Forces and potentials from energy bounds for ¹Σ⁺ and ³Σ⁺ in LiHeH₂⁵⁺ (line with spacings R, 3R/2 and R, R = 1.25 bohr)

Two electrons move in the continuum around fixed nuclei: Li, H(1), H(2) and He lie on a line in that order, with spacings R, 3R/2 and R, where R = 1.25. In atomic units Ĥ = h₁ + h₂ + 1/r₁₂, with h = −∇²/2 − 3/r_Li − 1/r_H(1) − 1/r_H(2) − 2/r_He. Energies omit the nuclear repulsion, 2/1.25 + 3/1.25 + 1/1.875 + 2/3.125 + 3/3.125 + 6/4.375 ≈ 7.505. The point group is C∞v, of whose rotations about the z axis only multiples of 45° are used to sort the states. In each of the sectors ¹Σ⁺ (totally symmetric) and ³Σ⁺, the levels are E₀ ≤ E₁ ≤ …, with each multiplet counted once. What does an enclosure of E₀ prove about the exact state?

Bounds are rounded outwards (lower ones and ρ down, upper ones up), and the factor 2λ + 2c − s is rounded up. Relative widths come from the printed numbers.

Certified lower bounds on the levels of h include −6.106 (1σ), −3.927 (2σ), −3.406 (3σ) and −2.636 (4σ). Their sums bound the levels of Ĥ, as the repulsion is positive. Bazley's projection, 1/r₁₂ ≥ (Q r₁₂ Q)⁻¹ with Q spanned by the pairs of 35 orbitals, restores part of it:

sector | some low configurations without repulsion | Bazley's E₀ ≥ | Bazley's E₁ ≥
¹Σ⁺ | (1σ)² −12.212, 1σ 2σ −10.033, 1σ 3σ −9.512 | −10.653 | −9.778
³Σ⁺ | 1σ 2σ −10.033, 1σ 3σ −9.512, 1σ 4σ −8.742 | −9.778 | −8.917

A normalized ψ of K correlated Gaussians has λ = ⟨Ĥ⟩ and r = (Ĥ − λ)ψ. Even with half its kinetic energy, h is certified to stay above −13. So with T the electrons' kinetic energy and any s > 0, Ĥ + c ≥ (T + s)/2 for c = 26 + s/2. Given ρ ≤ E₁ and μ ≥ ⟨r|(Ĥ + c)⁻¹|r⟩, the weighted Temple inequality bounds λ − E₀ by ε = μ(ρ + c)/(ρ − λ). Where Bazley's bound on E₀ is closer, ε is the distance to that. The part χ of ψ orthogonal to the exact state lies above ρ and has ⟨χ|Ĥ − E₀|χ⟩ ≤ ε, so ‖χ‖² ≤ b = ε/(ρ − λ) and ⟨χ|T|χ⟩ ≤ τ = 2ε + (2λ + 2c − s)b. By hydrogen's inequality ⟨χ|1/r|χ⟩ ≤ ‖χ‖‖∇χ‖, its 1/r₁₂ is at most √(bτ), and its Σ1/r over both electrons twice that. For an operator A ≥ 0, √⟨A⟩ obeys the triangle inequality, so the exact mean lies between the two values (√⟨ψ|A|ψ⟩ ± √⟨χ|A|χ⟩)², once the larger is divided by 1 − b. Each step is rounded outwards, with μ covering the rounding of λ, and each ± has one more unit in its last digit for the rounding of the root before it.

¹Σ⁺ has ρ = −9.778, s = 5 and c = 28.5. Some smaller bases give:

K | λ | μ | ε | b | τ | √(T in ψ) ± √τ | exact T
32 | −10.5072 | 0.000881 | 0.0227 | 0.0312 | 1.02 | 2.67 ± 1.02 | [2, 15]
64 | −10.50756 | 0.000104 | 0.00267 | 0.00366 | 0.119 | 2.674 ± 0.346 | [5.4, 9.2]
128 | −10.507605 | 8.11×10⁻⁶ | 0.000209 | 0.000287 | 0.00932 | 2.6735 ± 0.0967 | [6.6, 7.7]

At K = 256 (58 s), λ = −10.5076080 and μ = 9.91×10⁻⁷. Rounding up, ε = 0.0000255, b = 0.0000255/0.7296080 = 3.50×10⁻⁵, τ = 2·0.0000255 + 30.99·3.50×10⁻⁵ = 0.00114 and √(bτ) = 0.000200.

A | mean in ψ | its root ± √(bound in χ) | exact mean | relative width
T | 7.14781 | 2.6735 ± 0.0339 | [6.96, 7.34] | 5.3%
1/r₁₂ | 1.53258 | 1.2380 ± 0.0143 | [1.497, 1.569] | 4.7%
Σ1/r_Li | 5.28053 | 2.2979 ± 0.0201 | [5.18, 5.38] | 3.8%
Σ1/r_H(1) | 1.74461 | 1.3208 ± 0.0201 | [1.69, 1.80] | 6.3%
Σ1/r_H(2) | 0.66433 | 0.8151 ± 0.0201 | [0.632, 0.698] | 9.9%
Σ1/r_He | 0.46874 | 0.6846 ± 0.0201 | [0.441, 0.497] | 12%

³Σ⁺ has ρ = −8.917, s = 5 and c = 28.5. Some smaller bases give:

K | λ | μ | ε | b | τ | √(T in ψ) ± √τ | exact T
32 | −9.7684 | 0.00359 | 0.0096 | 0.0113 | 0.387 | 2.519 ± 0.624 | [3.5, 10.0]
64 | −9.7699 | 0.000444 | 0.0081 | 0.00950 | 0.325 | 2.519 ± 0.572 | [3.7, 9.7]
128 | −9.770116 | 4.06×10⁻⁵ | 0.000932 | 0.00110 | 0.0376 | 2.519 ± 0.195 | [5.4, 7.4]

At K = 256 (55 s), λ = −9.7701302 and μ = 3.45×10⁻⁶. Rounding up, ε = 0.0000792, b = 0.0000792/0.8531302 = 9.29×10⁻⁵, τ = 2·0.0000792 + 32.46·9.29×10⁻⁵ = 0.00318 and √(bτ) = 0.000544.

A | mean in ψ | its root ± √(bound in χ) | exact mean | relative width
T | 6.34468 | 2.5189 ± 0.0565 | [6.06, 6.64] | 9.1%
1/r₁₂ | 0.25171 | 0.5017 ± 0.0235 | [0.228, 0.276] | 19%
Σ1/r_Li | 3.22406 | 1.7956 ± 0.0331 | [3.10, 3.35] | 7.8%
Σ1/r_H(1) | 1.20309 | 1.0969 ± 0.0331 | [1.13, 1.28] | 12%
Σ1/r_H(2) | 1.32438 | 1.1508 ± 0.0331 | [1.24, 1.41] | 13%
Σ1/r_He | 2.08343 | 1.4434 ± 0.0331 | [1.98, 2.19] | 10%

The total energy E is E₀ ∈ [λ − ε, λ] plus the centres' own [7.5047, 7.5048]. The virial theorem gives the force on a uniform stretch, −R dE/dR = E + ⟨T⟩:

state | E | E + ⟨T⟩ | dE/dR | the frame tends to
¹Σ⁺ | [−3.0030, −3.0028] | [3.9570, 4.3372] | [−3.47, −3.16] | expand
³Σ⁺ | [−2.2656, −2.2653] | [3.7944, 4.3747] | [−3.50, −3.03] | expand

The exact means are ordered as follows.
T: ³Σ⁺ < ¹Σ⁺
1/r₁₂: ³Σ⁺ < ¹Σ⁺
Σ1/r_Li: ³Σ⁺ < ¹Σ⁺
Σ1/r_H(1): ³Σ⁺ < ¹Σ⁺
Σ1/r_H(2): ¹Σ⁺ < ³Σ⁺
Σ1/r_He: ¹Σ⁺ < ³Σ⁺